Ising sawtooth chain, with J₁, J₂, J₃, J₄ and h

Each cell of an infinite sawtooth chain has spins a and b, each ±1. A prime marks a spin of the previous cell, and a double prime one of the cell before that. The energy is the sum over cells of w = J₁aa′ + J₂(ab + ab′) + J₃bb′ + J₄aa″ − h(a + b). Bound the least energy per cell, E₀, over all sequences, for (J₁, J₂, J₃, J₄, h) = (3, 1, 3, 1, 3), (−1, 1, 1, 2, 4) and (−2, 2, 8, 7, 10).

Write a cell (a, b) as U = ++, X = +−, Y = −+ or D = −−. A sequence is a walk v → v′ on 16 states, the last two cells, and w(x) is the cost of appending x. For any function u, u(v′) − u(v) telescopes, so E₀ ≥ min [w + u(v′) − u(v)] over all steps. Any cycle's mean cost is an upper bound, and the best u reaches the minimum mean cycle.

For (3, 1, 3, 1, 3), no step is cheaper than appending U to YD, so E₀ ≥ −3 − 3 − 1 − 6 = −13. Let fₖ(v) = min [w + fₖ₋₁(v′)], with f₀ = 0, be the least cost of k steps from v.

v | w(U) | w(X) | w(Y) | w(D) | f₁ | f₂ | f₃ | f₄ | f₅
UU | 3 | 1 | −3 | −1 | −3 | −12 | −15 | −22 | −27
UX | −5 | 5 | −7 | 7 | −7 | −12 | −19 | −22 | −31
UY | −3 | −5 | 3 | 5 | −5 | −12 | −15 | −24 | −27
UD | −11 | −1 | −1 | 13 | −11 | −12 | −21 | −24 | −31
XU | 3 | 1 | −3 | −1 | −3 | −12 | −15 | −22 | −27
XX | −5 | 5 | −7 | 7 | −7 | −12 | −19 | −22 | −31
XY | −3 | −5 | 3 | 5 | −5 | −12 | −15 | −24 | −27
XD | −11 | −1 | −1 | 13 | −11 | −12 | −21 | −24 | −31
YU | 1 | −1 | −1 | 1 | −1 | −10 | −13 | −20 | −25
YX | −7 | 3 | −5 | 9 | −7 | −10 | −19 | −22 | −29
YY | −5 | −7 | 5 | 7 | −7 | −14 | −17 | −26 | −29
YD | −13 | −3 | 1 | 15 | −13 | −14 | −23 | −26 | −33
DU | 1 | −1 | −1 | 1 | −1 | −10 | −13 | −20 | −25
DX | −7 | 3 | −5 | 9 | −7 | −10 | −19 | −22 | −29
DY | −5 | −7 | 5 | 7 | −7 | −14 | −17 | −26 | −29
DD | −13 | −3 | 1 | 15 | −13 | −14 | −23 | −26 | −33

Cutting the walk into free pieces of k steps gives E₀ ≥ min fₖ/k = −13, −7, −23/3, −13/2, −33/5. Karp's algorithm finds the cycle (UXYXUD), which gives E₀ ≤ −16/3, leaving gaps of 38%, 8.2%, 11%, 5.7%, 6.2%. Gaps are relative to the full range of the energy per cell, from the minimum to the maximum mean cycle, 61/3. Take u = min [fₖ + (16/3)k] over k = 0 to 5. Then no excess Δ = w + u(v′) − u(v) + 16/3 is negative:

v | u | Δ(U) | Δ(X) | Δ(Y) | Δ(D)
UU | −4/3 | 25/3 | 10/3 | 1 | 0
UX | −13/3 | 10/3 | 31/3 | 0 | 11
UY | −8/3 | 5 | 0 | 19/3 | 16/3
UD | −17/3 | 0 | 7 | 16/3 | 49/3
XU | −4/3 | 25/3 | 10/3 | 1 | 0
XX | −13/3 | 10/3 | 31/3 | 0 | 11
XY | −8/3 | 5 | 0 | 19/3 | 16/3
XD | −17/3 | 0 | 7 | 16/3 | 49/3
YU | 0 | 5 | 0 | 5/3 | 2/3
YX | −3 | 0 | 7 | 2/3 | 35/3
YY | −14/3 | 5 | 0 | 31/3 | 28/3
YD | −23/3 | 0 | 7 | 28/3 | 61/3
DU | 0 | 5 | 0 | 5/3 | 2/3
DX | −3 | 0 | 7 | 2/3 | 35/3
DY | −14/3 | 5 | 0 | 31/3 | 28/3
DD | −23/3 | 0 | 7 | 28/3 | 61/3

Δ vanishes along UD → DU → UX → XY → YX → XU → UD, which repeats (UXYXUD), so E₀ = (−J₁ − 3J₃ − J₄ − h)/3 = −16/3. No other cycle ties. A cheapest fault, …(UXYXUD) UD (UXYXUD)…, pays 2/3 on DU → UD. Now vary h ≥ 0 alone. As E₀ is concave, certificates at the crossings and limits (not shown) prove the whole table.

a ground state | E₀ | range
(UD) | −5 | 0 ≤ h ≤ 2
(UXYXUD) | (−13 − h)/3 | 2 ≤ h ≤ 4
(UYX) | (−9 − 2h)/3 | 4 ≤ h ≤ 8
(UUY) | (7 − 4h)/3 | 8 ≤ h ≤ 10
(U) | 9 − 2h | h ≥ 10

For (−1, 1, 1, 2, 4), no step is cheaper than appending U to YX, so E₀ ≥ −1 − 1 − 2 − 8 = −12.

v | w(U) | w(X) | w(Y) | w(D) | f₁ | f₂ | f₃ | f₄
UU | −4 | 0 | −2 | 6 | −4 | −8 | −12 | −20
UX | −8 | 0 | −2 | 10 | −8 | −12 | −16 | −20
UY | −2 | 2 | −4 | 4 | −4 | −10 | −18 | −22
UD | −6 | 2 | −4 | 8 | −6 | −14 | −18 | −22
XU | −4 | 0 | −2 | 6 | −4 | −8 | −12 | −20
XX | −8 | 0 | −2 | 10 | −8 | −12 | −16 | −20
XY | −2 | 2 | −4 | 4 | −4 | −10 | −18 | −22
XD | −6 | 2 | −4 | 8 | −6 | −14 | −18 | −22
YU | −8 | −4 | 2 | 10 | −8 | −12 | −16 | −20
YX | −12 | −4 | 2 | 14 | −12 | −16 | −20 | −24
YY | −6 | −2 | 0 | 8 | −6 | −14 | −18 | −22
YD | −10 | −2 | 0 | 12 | −10 | −18 | −22 | −26
DU | −8 | −4 | 2 | 10 | −8 | −12 | −16 | −20
DX | −12 | −4 | 2 | 14 | −12 | −16 | −20 | −24
DY | −6 | −2 | 0 | 8 | −6 | −14 | −18 | −22
DD | −10 | −2 | 0 | 12 | −10 | −18 | −22 | −26

So E₀ ≥ min fₖ/k = −12, −9, −22/3, −13/2. Karp's algorithm finds the cycle (UUYY), which gives E₀ ≤ −5, leaving gaps of 41%, 24%, 14%, 8.8%. Gaps are relative to the full range, 17. Take u = min [fₖ + 5k] over k = 0 to 4. Then no excess Δ = w + u(v′) − u(v) + 5 is negative:

v | u | Δ(U) | Δ(X) | Δ(Y) | Δ(D)
UU | 0 | 1 | 2 | 0 | 7
UX | −3 | 0 | 5 | 3 | 14
UY | −3 | 3 | 3 | 0 | 4
UD | −4 | 0 | 4 | 1 | 9
XU | 0 | 1 | 2 | 0 | 7
XX | −3 | 0 | 5 | 3 | 14
XY | −3 | 3 | 3 | 0 | 4
XD | −4 | 0 | 4 | 1 | 9
YU | −3 | 0 | 1 | 7 | 14
YX | −7 | 0 | 5 | 11 | 22
YY | −4 | 0 | 0 | 5 | 9
YD | −8 | 0 | 4 | 9 | 17
DU | −3 | 0 | 1 | 7 | 14
DX | −7 | 0 | 5 | 11 | 22
DY | −4 | 0 | 0 | 5 | 9
DD | −8 | 0 | 4 | 9 | 17

Δ vanishes along YY → YU → UU → UY → YY, which repeats (UUYY), so E₀ = J₃ − J₄ − h = −5. Other cycles, such as (UYYX), have no excess either. In all, 7 steps on 6 states lie on such cycles. The largest eigenvalue of their adjacency matrix is the root 1.1892 of x⁴ − 2, whose logarithm, 0.173, is the residual entropy per cell. Now vary J₂ alone.

a ground state | E₀ | range
(U) | 2J₂ − 6 | J₂ ≤ 1/2
(UUYY) | −5 | 1/2 ≤ J₂ ≤ 1
(UYYX) | −4 − J₂ | 1 ≤ J₂ ≤ 6
(X) | 2 − 2J₂ | J₂ ≥ 6

For (−2, 2, 8, 7, 10), no step is cheaper than appending U to YX, so E₀ ≥ −2 − 8 − 7 − 20 = −37.

v | w(U) | w(X) | w(Y) | w(D) | f₁ | f₂ | f₃ | f₄
UU | −3 | −3 | −1 | 7 | −3 | −26 | −37 | −60
UX | −23 | 9 | −13 | 27 | −23 | −26 | −49 | −68
UY | 1 | 1 | −5 | 3 | −5 | −36 | −55 | −70
UD | −19 | 13 | −17 | 23 | −19 | −36 | −67 | −70
XU | −3 | −3 | −1 | 7 | −3 | −26 | −37 | −60
XX | −23 | 9 | −13 | 27 | −23 | −26 | −49 | −68
XY | 1 | 1 | −5 | 3 | −5 | −36 | −55 | −70
XD | −19 | 13 | −17 | 23 | −19 | −36 | −67 | −70
YU | −17 | −17 | 13 | 21 | −17 | −40 | −43 | −66
YX | −37 | −5 | 1 | 41 | −37 | −40 | −63 | −74
YY | −13 | −13 | 9 | 17 | −13 | −50 | −53 | −76
YD | −33 | −1 | −3 | 37 | −33 | −50 | −73 | −76
DU | −17 | −17 | 13 | 21 | −17 | −40 | −43 | −66
DX | −37 | −5 | 1 | 41 | −37 | −40 | −63 | −74
DY | −13 | −13 | 9 | 17 | −13 | −50 | −53 | −76
DD | −33 | −1 | −3 | 37 | −33 | −50 | −73 | −76

So E₀ ≥ min fₖ/k = −37, −25, −73/3, −19. Karp's algorithm finds the cycle (UXYD), which gives E₀ ≤ −15, leaving gaps of 42%, 19%, 18%, 7.7%. Gaps are relative to the full range, 52. Take u = min [fₖ + 15k] over k = 0 to 4. Then no excess Δ = w + u(v′) − u(v) + 15 is negative:

v | u | Δ(U) | Δ(X) | Δ(Y) | Δ(D)
UU | 0 | 12 | 4 | 4 | 0
UX | −8 | 0 | 24 | 0 | 28
UY | −10 | 16 | 4 | 0 | 0
UD | −22 | 8 | 28 | 0 | 32
XU | 0 | 12 | 4 | 4 | 0
XX | −8 | 0 | 24 | 0 | 28
XY | −10 | 16 | 4 | 0 | 0
XD | −22 | 8 | 28 | 0 | 32
YU | −10 | 8 | 0 | 28 | 24
YX | −22 | 0 | 24 | 28 | 56
YY | −20 | 12 | 0 | 24 | 24
YD | −28 | 0 | 20 | 20 | 52
DU | −10 | 8 | 0 | 28 | 24
DX | −22 | 0 | 24 | 28 | 56
DY | −20 | 12 | 0 | 24 | 24
DD | −28 | 0 | 20 | 20 | 52

Δ vanishes along YD → DU → UX → XY → YD, which repeats (UXYD), so E₀ = −J₃ − J₄ = −15. The only other such cycle, (UDYX), shares no state with it, so there is no residual entropy. Now vary h ≥ 0 alone.

a ground state | E₀ | range
(UXYD) | −15 | 0 ≤ h ≤ 12
(UX) | −3 − h | 12 ≤ h ≤ 20
(U) | 17 − 2h | h ≥ 20